Exactly solvable pieces for the mixed-spin (1, 1/2) Heisenberg model on a 1/4-depleted simple cubic lattice, J = (−1/2, 1, 1, 1/2)

Spins 1 (A, B and D sites) and 1/2 (C sites) sit on an infinite simple cubic lattice with 1/4 of its sites removed. Its 3D cell has six sites (A, B1, B2, C1, C2, D), and C2(1,0,0) is C2 shifted by (1,0,0) cells. Each cell's twelve bonds form four symmetry classes:
class 1, J₁ = −1/2: B1–C2, B1–C2(1,0,0), B2–C1, B2–C1(1,0,0) (making chains)
class 2, J₂ = 1: A–C1(0,1,0), A–C1(1,1,0), A–C2, A–C2(1,0,0) (making one-dimensional strands)
class 3, J₃ = 1: B1–B2, B1–B2(0,0,−1) (making chains)
class 4, J₄ = 1/2: A–D, A–D(0,0,−1) (making chains)
H = Σ J Sᵢ·Sⱼ counts each bond once, with ħ = 1. Bound the ground-state energy per site, e.

Decimal bounds are rounded outwards (lower ones down, upper ones up). Gaps and percentages come from the printed numbers.

Let cₖ be the mean of ⟨S·S⟩ over class k. The classes have 2/3, 2/3, 1/3 and 1/3 bonds per site, so e = −(1/3)c₁ + (2/3)c₂ + (1/3)c₃ + (1/6)c₄. An operator inequality on a small piece, averaged over its symmetry copies, constrains c₁, c₂, c₃ and c₄ in any state. Minimizing e under such constraints gives a lower bound. A piece's sites are numbered as listed, and a sum of spins shares its letter with its quantum number.

Single bonds allow −1 ≤ c₁, c₂ ≤ 1/2 for spins 1/2 and 1 and −2 ≤ c₃, c₄ ≤ 1 for spins 1 and 1, so e ≥ −11/6, with the optimum c = (1/2, −1, −2, −2).

Stars.
(a) On the two-arm star {C1, A(0,−1,0), A(−1,−1,0)}, K = S₂+S₃ and T = S₁+K give S₁·K = (1/2)T(T+1) − (1/2)K(K+1) − 3/8, with minimum −3/2 at (K, T) = (2, 3/2) (next −1 at (1, 1/2), then 0 at (0, 1/2)). Its two bonds of class 2 give 2c₂ ≥ −3/2, which the last optimum's −2 violates.
(b) On the two-arm star {B1, B2, B2(0,0,−1)}, K = S₂+S₃ and T = S₁+K give S₁·K = (1/2)T(T+1) − (1/2)K(K+1) − 1, with minimum −3 at (K, T) = (2, 1) (next −2 at (1, 0), then −1 at (1, 1) and (2, 2)). Its two bonds of class 3 give 2c₃ ≥ −3, which the last optimum's −4 violates.
(c) On the six-arm star {A, C2, C1(0,1,0), C2(1,0,0), C1(1,1,0), D, D(0,0,−1)}, K = S₂+…+S₇ and T = S₁+K give S₁·K = (1/2)T(T+1) − (1/2)K(K+1) − 1, with minimum −5 at (K, T) = (4, 3) (next −4 at (3, 2), then −3 at (2, 1)). Its bonds 1–2, 1–3, 1–4, 1–5 (class 2) and 1–6, 1–7 (class 4) give 4c₂ + 2c₄ ≥ −5, which the last optimum's −8 violates.
By c₁ ≤ 1/2, (a), (b) and (c), e = (1/3)(−c₁) + (1/6)(2c₂) + (1/6)(2c₃) + (1/12)(4c₂ + 2c₄) ≥ −1/6 − 1/4 − 1/2 − 5/12 = −4/3, now at c = (1/2, −3/4, −3/2, −1).

Complete multipartite pieces.
(d) On the square {C2(1,0,0), C1(1,1,0), A, A(1,0,0)} (opposite corners first), K = S₁+S₂, L = S₃+S₄ and T = K+L give K·L = (1/2)T(T+1) − (1/2)L(L+1) − (1/2)K(K+1), with minimum −3 at (K, L, T) = (1, 2, 1) (next −2 at (1, 1, 0)). Its four bonds of class 2 give 4c₂ ≥ −3, which the last optimum's −3 just meets.
They gain nothing, as c = (1/2, −3/4, −3/2, −1) still satisfies both inequalities kept for these pieces. The other is 2c₁ + 2c₂ ≥ −3, from equal weights on the square {C2, C2(1,0,0), A, B1} (opposite corners first).

Trial states give upper bounds.
Put B1, C2 and D down and A, B2 and C1 up, reversing with each step along the second axis. Then 0 of 4, 4 of 4, 2 of 2 and 2 of 2 bonds are antiparallel, so c = (1/2, −1/2, −1, −1) and e ≤ −1.
On each antiparallel bond, with i up and j down, now apply exp(−2iθ SˣᵢSʸⱼ), and write s = sin θ, u = cos θ. These gates commute, and a partner of spin S shortens a site's mean spin by u^(2S). Summing 2S over a site's partners gives m = 8 (A) and 4 (B1, B2, C1, C2, D). With g = uᵐ⁻¹, a gated bond's ⟨S·S⟩ is multiplied by gᵢgⱼ + s(gᵢ + gⱼ), and any other's by u^(2S) for each partner that its ends don't share:
  c₁ = (1/2)u⁸
  c₂ = −(1/2)u¹⁰ − (1/2)su³ − (1/2)su⁷
  c₃ = −u⁶ − 2su³
  c₄ = −u¹⁰ − su³ − su⁷
At s = 0.18, c ≈ (0.4383, −0.5899, −1.2486, −1.1799) and e ≤ −1.1522.

Each row keeps the pieces above it, except in the last column. Gaps run from the exact fractions above to the −1.1522 of the gated state, relative to its magnitude.
pieces added | inequalities kept for these pieces (the strongest for each left side) | e ≥ | gap | e ≥ from these and single bonds
single bonds | 8 | −1.8334 | 59% | −1.8334
stars | 14 | −1.3334 | 16% | −1.3334
complete multipartite pieces | 2 | −1.3334 | 16% | −1.6667
The last column also rests on:
  for complete multipartite pieces, e = (1/3)(−c₁) + (1/3)c₃ + (1/6)c₄ + (1/6)(4c₂) ≥ −1/6 − 2/3 − 1/3 − 1/2 = −5/3
Of the inequalities kept in all rows together, eleven aren't printed above, as no bound in the table needs them.

So −1.3334 ≤ e ≤ −1.1522. The gated state leaves slack 0.0617 in c₁ ≤ 1/2, 0.3202 in (a), 0.5028 in (b) and 0.2806 in (c). Multiplied by 1/3, 1/6, 1/6 and 1/12, that is 11.4%, 29.5%, 46.2% and 12.9% of the gap of 0.1812. With e ≤ −1.1522, single bonds and the lettered inequalities force c₁ ≥ −0.044; −0.750 ≤ c₂ ≤ −0.228; −1.500 ≤ c₃ ≤ −0.956; c₄ ≤ 0.087.